Boundary terms in a cluster bound for the Hubbard model on a chain with triangles, four-rings and four sites per cell at n = 3/2

Spin-½ electrons move on an infinite one-dimensional lattice with sites A, B, C and D in each cell. Each cell's bonds, with the far end's cell offset in brackets, are of five types:
  α: A–B, A–D
  β: B–C, C–D
  γ: B–D
  δ: C–C(1)
  ζ: D–B(1)
Coordination numbers are 2 for A, and 4 for B, C and D.

  H = −Σ_bonds t T_ij + Σ_sites U d_i,

with T_ij = Σ_σ (c†_iσ c_jσ + h.c.), n_i = n_i↑ + n_i↓ and d_i = n_i↑ n_i↓. Here t = 1 and U = 6. There are n = 3/2 electrons per site, or 6 per cell, and e is the ground-state energy per site.

Take the cluster A0 B0 C0 D0 B1 C1, with sites numbered 1 to 6 in that order. Sites are named by position, so B1 is site B of cell 1. Which equalities between the means of equivalent operators raise its lower bound on e most, once the weights of H's own terms are optimized?

Bounds are rounded outwards (lower ones down, upper ones up). Gaps and percentages come from the printed numbers.

Averaging a ground state over the lattice's symmetries keeps its energy and gives equivalent terms equal means. The equivalent sites are B ~ D. So if a cluster operator h has the same total coefficient, for each type of term, as one cell of H − μ Σ n_i, then 4e − 6μ = ⟨h⟩, which is at least the lowest level λ of h over all sectors of particle number and Sᶻ. Each bound has its own best μ, and a cluster's means refer to a mixture of the lowest states of h with the right density. The cluster has the bonds α 12 14, β 23 34 56, γ 24, δ 36, ζ 45. Equal weights give
  h = −(T_12 + T_14 + T_24 + T_36 + T_45) − (2/3)(T_23 + T_34 + T_56) + 6 d_1 + 4(d_2 + d_4 + d_5) + 3(d_3 + d_6) − μ[n_1 + (2/3)(n_2 + n_4 + n_5) + 0.5(n_3 + n_6)],
and e ≥ 1.93194 at μ ≈ 6.35. The largest sector has 400 states. Some of the means that should agree are (uncertified)
  d_2 0.344, d_4 0.421, d_5 0.582;
  d_3 0.512, d_6 0.534;
  T_12 0.669, T_14 0.387;
  T_23 0.436, T_34 0.669, T_56 0.764;
  n_2 1.342, n_4 1.394, n_5 1.568;
  n_3 1.487, n_6 1.517.
The optimized weights, at μ = 6.49, round to
  h = −0.8 T_12 − 1.2 T_14 − 0.67 T_23 − 0.97 T_34 − 0.36 T_56 − T_24 − T_36 − T_45 + 6 d_1 + 0.68 d_2 + 7.15 d_4 + 4.17 d_5 + 4.11 d_3 + 1.89 d_6 − 6.49 n_1 − 1.37 n_2 − 7.61 n_4 − 4 n_5 − 4.55 n_3 − 1.94 n_6.
With 0, 1, 2, … electrons the lowest levels are about 0.00, −8.95, −16.12, −21.08, −25.07, −27.87, −29.88, −30.80, −31.022, −31.017, −30.76, −29.62, −27.92. The proved minimum gives e ≥ [−31.02210 + 6.49 × 6]/4 ≥ 1.97947. A separate certificate, not shown, has less rounded coefficients, and its own minimum over all particle numbers gives 1.98060.

Upper bounds come from trial states. Uncorrelated sites, filled at random so as to minimize just the on-site terms, have energy 3. A Hartree–Fock state in a tripled cell (local spins up to 0.30, hardly any net spin, densities that differ by up to 0.22 on equivalent sites) gives e ≤ 2.21763. Matrix-product states of bond dimension 16, 40 and 100 give e ≤ 2.11423, 2.10217 and 2.10033. A gap is the distance from a lower bound to 2.10033, relative to the energy 3 − 2.10033 = 0.89967 gained over the uncorrelated sites.

If operators F and G are equivalent in the lattice, a multiple of F − G may be added to h, and the best one forces ⟨F⟩ = ⟨G⟩. We write S_i for the spin at i, X_ij = Σ_σ (c†_iσ c_jσ + h.c.) n_i,−σ, Y_ij = Σ_σ (c†_iσ c_jσ + h.c.)(n_i,−σ − n_j,−σ)², S_ij = ½ c†_i σ c_j + h.c. (σ being the Pauli matrices) and R_kij = c†_k↑ c†_k↓ (c_i↓ c_j↑ + c_j↓ c_i↑) + h.c. For the five types of operator whose means disagree most, among simple ones on up to three orbitals, imposing just the most violated relation gives
  n_6 T_35 − n_3 T_46, with mean 0.203: e ≥ 1.98188;
  n_4 T_35 − n_5 T_46, with mean 0.201: e ≥ 1.98195;
  T_35 − T_46, with mean 0.157: e ≥ 1.98223;
  X_35 − X_64, with mean 0.126: e ≥ 1.98212;
  X_53 − X_46, with mean 0.122: e ≥ 1.98187.
Each step below makes such trials and keeps the best, reoptimizing all coefficients. An arrow is a translation, and ~ another symmetry.
step | F | G | their sites | ⟨F⟩, ⟨G⟩ before | both after | lower bound | its rise as a share of the starting gap
1 | T_35 | T_46 | C0 B1 ~ D0 C1 | −0.457, −0.614 | −0.529 | 1.98223 | 1.4%
2 | S_4·S_36 | S_5·S_36 | D0 C0 C1 ~ B1 C0 C1 | 0.114, 0.078 | 0.097 | 1.98343 | 1.0%
3 | S_2·S_34 | S_4·S_23 | B0 C0 D0 ~ D0 B0 C0 | −0.027, −0.065 | −0.048 | 1.98570 | 1.9%
4 | Y_14 | Y_12 | A0 D0 ~ A0 B0 | 0.085, 0.048 | 0.076 | 1.98702 | 1.1%
5 | n_1 S_2·S_3 | n_1 S_3·S_4 | A0 B0 C0 ~ A0 C0 D0 | −0.040, −0.077 | −0.063 | 1.98798 | 0.8%
6 | n_5 T_46 | n_4 T_35 | B1 D0 C1 ~ D0 C0 B1 | −0.813, −0.846 | −0.834 | 1.98881 | 0.7%
7 | X_56 | X_23 | B1 C1 → B0 C0 | 0.491, 0.469 | 0.481 | 1.98951 | 0.6%
8 | n_1 n_4 | n_1 n_2 | A0 D0 ~ A0 B0 | 2.358, 2.349 | 2.356 | 1.98974 | 0.2%
9 | R_423 | R_234 | D0 B0 C0 ~ B0 C0 D0 | 0.032, 0.022 | 0.028 | 1.98990 | 0.1%
10 | Y_35 | Y_46 | C0 B1 ~ D0 C1 | −0.190, −0.199 | −0.195 | 1.99000 | 0.1%
11 | n_6 T_34 | n_3 T_56 | C1 C0 D0 ~ C0 B1 C1 | 0.948, 0.938 | 0.943 | 1.99011 | 0.1%
12 | n_4 T_12 | n_2 T_14 | D0 A0 B0 ~ B0 A0 D0 | 0.586, 0.580 | 0.582 | 1.99020 | 0.1%

At step 3 the largest mismatch, 0.042 between n_1 n_3 n_4 and n_1 n_2 n_3, would have gained 0.00085, against 0.00227 for the one kept.

Optimizing the weights of H's terms imposes 9 relations and gives 1.98060. Whole families, with P_ij = c†_i↑ c†_i↓ c_j↓ c_j↑ + h.c., add to that:
family | more relations | lower bound | share of that gap closed
+ S_k·S_ij | 11 | 1.98883 | 6.9%
+ d_k S_i·S_j | 11 | 1.98756 | 5.8%
+ n_k S_i·S_j | 11 | 1.98751 | 5.8%
+ X_ij | 11 | 1.98675 | 5.1%
+ n_k T_ij | 11 | 1.98498 | 3.7%
+ S_i·S_j | 4 | 1.98431 | 3.1%
+ R_kij | 11 | 1.98426 | 3.1%
+ d_k T_ij | 11 | 1.98416 | 3.0%
+ Y_ij | 4 | 1.98356 | 2.5%
+ T_ij | 1 | 1.98223 | 1.4%
+ n_i d_j | 11 | 1.98210 | 1.3%
+ d_i d_j | 4 | 1.98181 | 1.0%
+ n_i n_j | 4 | 1.98165 | 0.9%
+ n_k n_i n_j | 3 | 1.98154 | 0.8%
+ P_ij | 4 | 1.98118 | 0.5%
+ the families on up to two orbitals together | 43 | 1.98974 | 7.6%
+ the families on up to three orbitals together | 112 | 1.99324 | 11%
The first eight families' largest mismatches at the optimized weights are S_4·S_36 0.136 against S_5·S_36 0.068; d_6 S_3·S_5 −0.038 against d_3 S_4·S_6 −0.081; n_6 S_3·S_5 −0.074 against n_3 S_4·S_6 −0.175; X_35 −0.366 against X_64 −0.492; n_6 T_35 −0.819 against n_3 T_46 −1.022; S_3·S_5 −0.036 against S_4·S_6 −0.093; R_356 −0.076 against R_634 −0.112; d_6 T_35 −0.361 against d_3 T_46 −0.408.
The last row took 18 s from a warm start, and the twelve chosen relations reach 76% of its gain over their starting point.

The gap 0.10709 of the best bound splits among the terms of H by the difference of their uncertified means:
term | coefficient per site | mean in the bound | in the best trial state | part of the gap
d_i on A | 1.5 | 0.7030 | 0.6777 | −0.038
d_i on B and D | 3 | 0.4373 | 0.4287 | −0.026
d_i on C | 1.5 | 0.4904 | 0.5269 | 0.055
T_ij on α bonds | −0.5 | 0.4425 | 0.5055 | −0.032
T_ij on β bonds | −0.5 | 0.5719 | 0.5683 | 0.002
T_ij on γ bonds | −0.25 | 0.4395 | 0.2839 | 0.039
T_ij on δ bonds | −0.25 | 1.0079 | 0.5925 | 0.104
T_ij on ζ bonds | −0.25 | 0.9587 | 0.9464 | 0.003

Result: 1.99324 ≤ e ≤ 2.10033, a gap of 12%. The lower bound comes from adding the families on up to three orbitals together, by a separate certificate that is not shown. The best mean-field energy found, 2.21763, is too high by 0.11730 to 0.22439.